Moment hierarchy for the spin-1/2 Heisenberg model on a modulated body-centred cubic lattice, J = (0.2, 0.4, −0.5, 1)

Spins 1/2 sit on an infinite body-centred cubic lattice with a periodic pattern of couplings. Its 3D cell has four sites (A1, A2, B1, B2), and A2(1,0,0) is A2 shifted by (1,0,0) cells. Each cell's 16 bonds form four symmetry classes:
class 1, J₁ = 0.2: A1–A2, A1–A2(1,0,0) (making chains)
class 2, J₂ = 0.4: B1–B2, B1–B2(−1,0,0), B1–B2(0,−1,0), B1–B2(−1,−1,0) (making sheets)
class 3, J₃ = −0.5: A1–A2(0,−1,0), A1–A2(1,−1,0) (making chains)
class 4, J₄ = 1: A1–B1, A1–B1(1,0,0), A1–B2(0,−1,−1), A1–B2(1,−1,−1), A2–B1(0,0,−1), A2–B1(1,0,−1), A2–B2, A2–B2(−1,0,0) (making sheets)
H = Σ J Sᵢ·Sⱼ counts each bond once, with ħ = 1. Bound the ground-state energy per site, e.

Bounds and proved ranges are rounded outwards (lower ends down, upper ends up). Gaps and percentages come from the printed numbers.

Let c₁, c₂, c₃, c₄ be the means of ⟨S·S⟩ over each class. Then e = 0.1 c₁ + 0.4 c₂ − 0.25 c₃ + 2c₄. Adding angular momenta shows −c₃ ≥ −1/4 on a bond, 4c₄ ≥ −3/2 on a four-arm star (A1, B1, B1(1,0,0), B2(0,−1,−1), B2(1,−1,−1)), 2c₁ + 4c₄ ≥ −2 on a six-arm star (A1, A2, B1, A2(1,0,0), B1(1,0,0), B2(0,−1,−1), B2(1,−1,−1)) and 4c₂ + 4c₄ ≥ −5/2 on an eight-arm star. Multiplying by 0.25, 0.35, 0.05 and 0.1 and summing gives e ≥ −0.9375.

Any state bounds e from above. These repeat a unit along the given cell vectors, perhaps with commuting or disjoint gates on top, so that interval arithmetic can evaluate them on the infinite lattice.
optimized unit | repeated by | e ≤
eight unentangled spins | (1,0,0) (1,−1,−2) (0,1,0) | −0.5625 + 10⁻⁶
eight spins with 32 commuting gates exp(−iθSᶻSᶻ), one a bond, in local axes | (1,0,0) (1,−1,−2) (0,1,0) | −0.7003
one 16-site cluster | (2,0,0) (1,−1,−2) (0,1,0) | −0.6569
one 16-site cluster joined by four 4-site gates | (2,0,0) (1,−1,−2) (0,1,0) | −0.7068

The matrix ⟨P†Q⟩ over any list of operators is positive semidefinite in every state. A ground state averaged over symmetries keeps its energy, so entries can be equated under translations and 8 point operations, and many vanish or coincide by spin symmetries and time reversal. Optimizing over the remaining entries, or moments, is a semidefinite program, whose dual certificate is verified in interval arithmetic. Lists are centred on A1 and B1, with 1 included, and reach is the sum of an operator's sites' distances from the centre, in bonds. For example, with A1, A2, A2(0,−1,0) as sites 0 to 2, the matrix's real part, summed over components, includes
P \ Q | S₀ | S₁ | S₂ | iS₀×S₁ | iS₀×S₂
S₀ | 3/4 | c₁ | c₃ | −c₁ | −c₃
S₁ | c₁ | 3/4 | ⟨S₁·S₂⟩ | c₁ | 0
S₂ | c₃ | ⟨S₁·S₂⟩ | 3/4 | 0 | c₃
iS₀×S₁ | −c₁ | c₁ | 0 | 3/8 − (1/2)c₁ | (1/2)⟨S₁·S₂⟩
iS₀×S₂ | −c₃ | 0 | c₃ | (1/2)⟨S₁·S₂⟩ | 3/8 − (1/2)c₃

rung | operators added (how many at each centre) | moments | e ≥ | relative gap to −0.7068 | uncertified c₁, c₂, c₃, c₄ | seconds
1 | Sᵢ to reach 1 (9+9) | 18 | −1.6916 | 139% | −0.75, −0.66, −0.47, −0.73 | <0.1
2 | Sᵢ to reach 2 (35+35) | 81 | −1.6916 | 139% | −0.75, −0.66, −0.47, −0.73 | <0.1
3 | Sᵢ·Sⱼ on bonds to reach 1 (8+8) | 81 | −1.0989 | 55% | −0.37, −0.35, −0.18, −0.48 | <0.1
4 | Sᵢ×Sⱼ on bonds to reach 1 (8+8) | 81 | −0.7983 | 13% | −0.19, −0.18, −0.02, −0.36 | <0.1
5 | rank-2 SᵢSⱼ on bonds to reach 1 (8+8) | 81 | −0.7983 | 13% | −0.19, −0.18, −0.02, −0.36 | <0.1
6 | products of spins two steps apart to reach 2 (162+162) | 1186 | −0.7727 | 9.3% | −0.20, −0.16, 0.0001, −0.34 | 2
7 | three-spin products to reach 2 (112+112) | 1186 | −0.7722 | 9.3% | −0.20, −0.16, 0.0001, −0.34 | 2
8 | Sᵢ·Sⱼ on bonds to reach 3 (64+64) | 2257 | −0.7705 | 9.0% | −0.20, −0.16, −0.01, −0.34 | 7
Rank 2 is the symmetric traceless part of the tensor product, and pairs two steps apart get all three products. Three-spin products live on connected triples, as Sᵢ(Sⱼ·Sₖ) and Sᵢ·(Sⱼ×Sₖ). The levels of a three-arm star require c₂ + 2c₄ ≥ −1.25, but rungs 1, 2 and 3 have −2.12, −2.12 and −1.31. Rung 4 has −0.90.

Starting from rung 7's −0.7722, each group of operators is either dropped or extended by one shell:
operators | e ≥ if dropped | next reach (how many) | moments | e ≥ if extended
Sᵢ | −0.7727 | not run | – | –
Sᵢ·Sⱼ on bonds | −0.7722 | 3 (64+64) | 2257 | −0.7705
Sᵢ×Sⱼ on bonds | −0.7722 | not run | – | –
rank-2 SᵢSⱼ on bonds | −0.7722 | not run | – | –
products of spins two steps apart | −0.7947 | not run | – | –
three-spin products | −0.7727 | not run | – | –
Dropping products of spins two steps apart costs most, 0.0225 or 34% of that rung's gap. Adding Sᵢ·Sⱼ on bonds gained 0.5927 at first, but none of that is lost by dropping them now.

Rung 8 raises the −0.9375 worked out above to −0.7705, with a separate certificate that isn't printed. So −0.7705 ≤ e ≤ −0.7068, which is 0.1443 to 0.2080 below the unentangled state's −0.5625. Diagonalizing 20 sites with periods (2,1,0) (2,−1,−1) (1,0,1) gives an uncertified −0.6759, which the upper bound rules out for the infinite lattice. Minimizing and maximizing a mean under rung 7 and e ≤ −0.7068 bounds it too.
symmetry-averaged mean | rung 8, uncertified | best trial state | proved range
c₁ | −0.202 | −0.184 | −0.380 to 0.148
c₂ | −0.159 | −0.188 | −0.306 to 0.103
c₃ | −0.005 | −0.157 | not run
c₄ | −0.344 | −0.326 | −0.362 to −0.270
S·S on A1–B2 (2 steps) | 0.163 | not run | ≥ −0.124
S·S on A1–A1(1,0,0) (2 steps) | 0.232 | not run | ≥ 0.023
S·S on A1–A1(0,0,1) (3 steps) | −0.134 | not run | −0.357 to 0.245
S·S on A1–A2(−1,0,0) (3 steps) | −0.246 | not run | not run
S·S on A1–A1(2,0,0) (4 steps) | 0.227 | not run | not run

At other values of the spin S, rung 7 and a state with commuting gates, its repeating unit and angles chosen afresh for each row, give these bounds, beside the rung's uncertified means, all divided by S²:
S | e/S² ≥ | e/S² ≤ | relative gap | c₁ | c₂ | c₃ | c₄ | S·S on A1–B2
1 | −2.6470 | −2.5166 | 5.2% | −0.92 | −0.76 | −0.23 | −1.15 | 0.79
3/2 | −2.5080 | −2.4257 | 3.4% | −0.95 | −0.80 | −0.35 | −1.09 | 0.84
2 | −2.4411 | −2.3810 | 2.5% | −0.96 | −0.83 | −0.43 | −1.06 | 0.87
5/2 | −2.4020 | −2.3545 | 2.0% | −0.97 | −0.84 | −0.47 | −1.04 | 0.89
3 | −2.3764 | −2.3369 | 1.7% | −0.98 | −0.85 | −0.50 | −1.03 | 0.90